Bazley's bounds for two particles on a sphere, with dipolar repulsion

Two spin-½ fermions on the surface of a sphere in ℝ³ have H = −½(∇₁² + ∇₂²) + V, with V = 0.5/r³ along the chord r, for unit radius. E is the lowest level of symmetry ¹S, whose states are functions of r alone.

Bounds are rounded outwards (lower ones down, upper ones up). Gaps come from the printed numbers.

Write the state as f(r) times the free state with orbital momenta 0 and 0. On f, H = K + V, and means ⟨…⟩ have the weight r on [0, 2]. Here Krᵏ = ¼k(k + 2) rᵏ − k² rᵏ⁻², so Kr² = −4 + 2r² and Kr⁴ = −16r² + 6r⁴. ⟨Krᵏ⟩ = 0 and ⟨r⟩ = 4/3 give ⟨r²⟩ = 2, ⟨r³⟩ = 16/5, ⟨r⁴⟩ = 16/3, ⟨r⁵⟩ = 64/7, ⟨r⁶⟩ = 16, ⟨r⁷⟩ = 256/9, ⟨r⁸⟩ = 256/5, ⟨r⁹⟩ = 1024/11 and ⟨r¹¹⟩ = 4096/13.

K has eigenfunctions f₀ = 1, f₁ = 1 − (1/2)r² and f₂ = 1 − (3/2)r² + (3/8)r⁴, at 0, 2 and 6, and ⟨f₁²⟩ = ⟨1 − r² + (1/4)r⁴⟩ = 1 − 2 + 4/3 = 1/3 and ⟨f₂²⟩ = ⟨1 − 3r² + 3r⁴ − (9/8)r⁶ + (9/64)r⁸⟩ = 1 − 6 + 16 − 18 + 36/5 = 1/5. If P projects on the first n, Schwarz's inequality gives Bazley's V ≥ P(PV⁻¹P)⁻¹P. K plus this smaller operator is an n × n matrix with all other levels untouched, so its levels are lower bounds. V⁻¹ = r³/0.5 needs
⟨f₀|r³|f₀⟩ = ⟨r³⟩ = 16/5
⟨f₀|r³|f₁⟩ = ⟨r³ − (1/2)r⁵⟩ = 16/5 − 32/7 = −48/35
⟨f₁|r³|f₁⟩ = ⟨r³ − r⁵ + (1/4)r⁷⟩ = 16/5 − 64/7 + 64/9 = 368/315
⟨f₀|r³|f₂⟩ = ⟨r³ − (3/2)r⁵ + (3/8)r⁷⟩ = 16/5 − 96/7 + 32/3 = 16/105
⟨f₁|r³|f₂⟩ = ⟨r³ − 2r⁵ + (9/8)r⁷ − (3/16)r⁹⟩ = 16/5 − 128/7 + 32 − 192/11 = −208/385
⟨f₂|r³|f₂⟩ = ⟨r³ − 3r⁵ + 3r⁷ − (9/8)r⁹ + (9/64)r¹¹⟩ = 16/5 − 192/7 + 256/3 − 1152/11 + 576/13 = 10288/15015.
Normalized, V⁻¹ ≈ [[6.400, −4.751, 0.6815], [−4.751, 7.010, −4.185], [0.6815, −4.185, 6.852]], which is inverted before rounding.
n = 1 gives the level 0.5/(16/5) ≈ 0.156 < 2, so E ≥ 0.156.
For n = 2, inverting and adding K gives [[0.3145, 0.2131], [0.2131, 2.2871]], with lowest eigenvalue 1.3008 − √(0.9863² + 0.2131²) ≈ 0.292 < 6, so E ≥ 0.291.
For n = 3, inverting and adding K gives [[0.473, 0.460, 0.234], [0.460, 2.673, 0.365], [0.234, 0.365, 6.346]], with lowest eigenvalue 0.376 < 12, so E ≥ 0.376.

Against the weight's r, ⟨r⁻³⟩ diverges, so first-order theory gives no upper bound. Here are the bounds on E, with gaps relative to V's shift of this level, about 0.480.
n | lower | below the final upper bound
1 | 0.156 | 68%
2 | 0.291 | 39%
4 | 0.422 | 12%
8 | 0.4729 | 1.6%
16 | 0.48014 | 0.048%
32 | 0.480358 | 0.0030%
The last step divides the gap by 0.048/0.0030 ≈ 16. Inner projections and Rayleigh–Ritz on 24 powers of r, odd ones included and the trial ones starting at r (0.25 s), give 0.480372544 ≤ E ≤ 0.480372625.